Is there a bond in the 4dδ state of BH⁵⁺?

An electron in ℝ³ has H = −½Δ − 5/r_A − 1/r_B in atomic units, with A and B fixed R apart. In ξ = (r_A+r_B)/R and η = (r_B−r_A)/R, the level that becomes 4d in the united atom, 4dδ, has axial angular momentum m = 2, one node in ξ and no node in η. With its energy E(R), does W = E + 5/R have a well, or dip under its limit at infinite R?

Bounds are rounded outwards (lower ones down, upper ones up), with distances after "good to" rounded up. The percentage and the limit on t come from the printed numbers, and are rounded down.

At large R, 4dδ becomes A's n = 4 parabolic state with n₁ = 1, n₂ = 0, at −25/32. There W ≈ −25/32 + 4/R + 6/(5R²) + 72/(25R³) (uncertified), which repels at long range through the charges 1 and 4 of the fragments.

With E = −2p²/R², 2r_Ar_B(H−E) is the sum of X = −∂(ξ²−1)∂ + 4/(ξ²−1) + p²(ξ²−1) − 6Rξ on ξ > 1 and Y = −∂(1−η²)∂ + 4/(1−η²) + p²(1−η²) − 4Rη on |η| < 1. X's second eigenvalue α and Y's lowest β grow with p and cancel at the level, so 4dδ lies above a trial energy exactly when α + β > 0 there. On Laguerre and Legendre series, X and Y are diagonal plus a sum of squares. Dropping the squares beyond a cut gives exact floors under α and β, and zeroing the coefficients beyond it gives ceilings. At R = 54.9, cuts at N Laguerre and L Legendre terms give:
N | L | W ≥ | W ≤ | above −25/32?
3 | 12 | −1.0564 | −0.6559 | undecided
3 | 14 | −0.8730 | −0.6875 | undecided
3 | 16 | −0.7537 | −0.7017 | yes
3 | 18 | −0.7162 | −0.7065 | yes
3 | 20 | −0.7093 | −0.7077 | yes
3 | 23 | −0.7081 | −0.7079 | yes

By the virial theorem the product RE falls as R grows, with slope −⟨−½Δ⟩. So a floor under E at R keeps W ≥ −25/32 inwards as far as (RE + 5)/(−25/32). From R = 60:
E(60) ≥ −0.798, so RW ≥ 60×(−0.798) + 5 = −42.88, good to 54.9.
E(54.9) ≥ −0.8, so RW ≥ 54.9×(−0.8) + 5 = −38.92, good to 49.9.
E(49.9) ≥ −0.801, so RW ≥ 49.9×(−0.801) + 5 = −34.9699, good to 44.8.
E(44.8) ≥ −0.803, so RW ≥ 44.8×(−0.803) + 5 = −30.9744, good to 39.7.
E(39.7) ≥ −0.806, so RW ≥ 39.7×(−0.806) + 5 = −26.9982, good to 34.6.
E(34.6) ≥ −0.81, so RW ≥ 34.6×(−0.81) + 5 = −23.026, good to 29.5.
E(29.5) ≥ −0.814, so RW ≥ 29.5×(−0.814) + 5 = −19.013, good to 24.4.
E(24.4) ≥ −0.821, so RW ≥ 24.4×(−0.821) + 5 = −15.0324, good to 19.3.
E(19.3) ≥ −0.83, so RW ≥ 19.3×(−0.83) + 5 = −11.019, good to 14.2.
E(14.2) ≥ −0.846, so RW ≥ 14.2×(−0.846) + 5 = −7.0132, good to 9.
E(9) ≥ −0.877, so RW ≥ 9×(−0.877) + 5 = −2.893, good to 3.8.
E(3.8) ≥ −0.961, so RW ≥ 3.8×(−0.961) + 5 = 1.3482, which isn't negative.
These 12 steps (70 ms) prove W ≥ −25/32 for all R ≤ 60. They exclude neither a well above −25/32 nor one beyond 60. The 4/R alone would allow steps of 4/(25/32) ≈ 5.12; the first is 5.1, and the shortest but the last 5.

At R = 54.9, E ≤ −0.79905 lies at least 0.0178 under −25/32, which is at least 19.5% of the repulsion 5/54.9. Multiplying both charges by t and dividing R by t multiplies E by t² and the repulsion by t³, so 4dδ would dip under its limit for t < 0.195.